Casimir bounds for Cu₁₀Ni₂ as a 12-site fragment of the simple cubic lattice

Sites 1, 2, 3, 5, 6, 7, 8, 10, 11, 12 are Cu²⁺ (s = 1/2); sites 4, 9 are Ni²⁺ (s = 1). H = Σ J Sᵢ·Sⱼ over 16 bonds (model values, cm⁻¹):
J = 40 on 3–4, 9–10
J = 30 on 1–2, 1–5, 2–3, 2–6, 3–8, 5–6, 5–7, 5–10, 6–8, 7–8, 7–11, 8–12, 10–11, 11–12
Bound E₀, the lowest of its 9216 energies, by splitting H into solvable pieces.

Bounds are rounded outwards (lower ones down, upper ones up). Gaps, the slack and its shares come from the printed numbers.

If H is a sum of pieces, E₀ is at least the sum of their lowest eigenvalues. S(A) sums the spins on the sites A, so S(A)² = Σ s(s+1) + 2Σ Sᵢ·Sⱼ. Two such spins of sizes a and b, coupled to c (written a ⊗ b → c), have S(A)·S(B) = [c(c+1) − a(a+1) − b(b+1)]/2. Images are under (1 12)(2 11)(3 10)(4 9)(5 8)(6 7).

Minimizing each bond, E₀ ≥ −14×30×(1/2)×(1/2 + 1) − 2×40×(1/2)×(1 + 1) = −395. That would need S₅·S(1,6,7,10) = −4×0.75 = −3, below its minimum −1.5.

A star is a site with some of its neighbours. A linear program shares the couplings among stars:
  30 S₅·S(1,6,7,10) ≥ −30×(1/2)×(2 + 1) = −45; likewise S₈·S(3,6,7,12)
  30 S₂·S(1,3,6) ≥ −30×(1/2)×(3/2 + 1) = −37.5; likewise S₁₁·S(7,10,12)
  40 S₃·S₄ ≥ −40×(1/2)×(1 + 1) = −40; likewise S₉·S₁₀
So E₀ ≥ −2×45 − 2×37.5 − 2×40 = −245. Bicliques such as S(1,6)·S(2,5) gain nothing.

Any state's mean energy bounds E₀ from above. A collinear state with 2, 4, 5, 8, 9, 11 down satisfies every bond and gives −2×20 − 14×7.5 = −145. In a coupled state Sᵢ acts as gᵢS(A) (projection theorem), with g = 1 at first. Joining A to B adds the energy K times the product S(A)·S(B), where K = Σ J gᵢgⱼ over the bonds between them:
  Align S(1,6) to 1: g = 1/2.
  Align S(9,11) to 3/2: g = 1/3 for s = 1/2 and 2/3 for s = 1.
  S(9,11) with S₁₀, 3/2 ⊗ 1/2 → 1: product (2 − 3.75 − 0.75)/2 = −1.25, K = 40×(2/3) + 30×(1/3) = 110/3, energy −275/6; g scales by (3.75 − 1.25)/2 = 5/4 and −1/4.
  S₈ with S(9,10,11), 1/2 ⊗ 1 → 3/2: product (3.75 − 0.75 − 2)/2 = 0.5, K = 0, energy 0; g scales by (0.75 + 0.5)/3.75 = 1/3 and 2/3.
  S(8,9,10,11) with S₁₂, 3/2 ⊗ 1/2 → 1: product (2 − 3.75 − 0.75)/2 = −1.25, K = 30×(1/3) + 30×(5/18) = 55/3, energy −275/12; g scales by (3.75 − 1.25)/2 = 5/4 and −1/4.
  S₅ with S(8…12), 1/2 ⊗ 1 → 3/2: product (3.75 − 0.75 − 2)/2 = 0.5, K = 30×(−5/24) = −6.25, energy −3.125; g scales by (0.75 + 0.5)/3.75 = 1/3 and 2/3.
  S(5,8…12) with S₇, 3/2 ⊗ 1/2 → 1: product (2 − 3.75 − 0.75)/2 = −1.25, K = 30×(1/3) + 30×(5/18) + 30×(25/108) = 455/18, energy −2275/72; g scales by (3.75 − 1.25)/2 = 5/4 and −1/4.
  S₂ with S(5,7…12), 1/2 ⊗ 1 → 3/2: product (3.75 − 0.75 − 2)/2 = 0.5, K = 0, energy 0; g scales by (0.75 + 0.5)/3.75 = 1/3 and 2/3.
  S(1,6) with S(2,5,7…12), 1 ⊗ 3/2 → 1/2: product (0.75 − 2 − 3.75)/2 = −2.5, K = 2×30×(1/3)×(1/2) + 2×30×(5/18)×(1/2) + 30×(25/108)×(1/2) = 785/36, energy −3925/72; g scales by (2 − 2.5)/0.75 = −2/3 and 5/3.
  S(1,2,5…12) with S₄, 1/2 ⊗ 1 → 3/2: product (3.75 − 0.75 − 2)/2 = 0.5, K = 0, energy 0; g scales by (0.75 + 0.5)/3.75 = 1/3 and 2/3.
  S(1,2,4…12) with S₃, 3/2 ⊗ 1/2 → 1: product (2 − 3.75 − 0.75)/2 = −1.25, K = 30×(5/27) + 40×(2/3) + 30×(125/972) = 5845/162, energy −29225/648.
So E₀ ≤ −275/6 − 275/12 − 3.125 − 2275/72 − 3925/72 − 29225/648 = −16450/81, with S = 1.

method | certified E₀ | relative gap to −221.47
16 bonds | ≥ −395.00 | 78%
+ 48 stars | ≥ −245.00 | 11%
+ 5 bicliques | ≥ −245.00 | 11%
+ mixtures of S(A)², S(B)², S(A)·S(B) on pairs, ≤ 6 connected sites, stars or bicliques (0.3 s) | ≥ −245.00 | 11%
SDP, ⟨O†O⟩ ≥ 0 for O linear in the spins (36 moments, <0.1 s) | ≥ −412.98 | 86%
SDP, O quadratic (857 moments, 1 s) | ≥ −223.47 | 0.90%
collinear | ≤ −145.00 | 35%
coupled | ≤ −203.08 | 8.3%
diagonalization (blocks ≤ 526, 0.3 s) | −221.48 to −221.47 | 0

Uncertified ⟨Sᵢ·Sⱼ⟩, averaged over images, in the ground state (coupled state in brackets): −0.498 (−0.382) on 1–2, −0.407 (−0.382) on 1–5, −0.216 (−0.324) on 2–3, −0.410 (−0.353) on 2–6, −0.919 (−0.833) on 3–4, −0.204 (−0.132) on 3–8, −0.400 (−0.347) on 5–6, −0.331 (−0.353) on 5–7. The last split's slack, −221.47 + 245 = 23.53, divides among its pieces by how far their means in that state (from unrounded correlations) exceed their minima:
piece | mean | minimum | share with images
30 S₅·S(1,6,7,10) | −40.26 | −45 | 40%
30 S₂·S(1,3,6) | −33.7 | −37.5 | 32%
40 S₃·S₄ | −36.77 | −40 | 27%
Rounding makes the shares total 99%.

Diagonalization finds S = 1 for the ground state. It puts other total spins, led by 0, above −218.82, so at least 2.65 cm⁻¹ higher.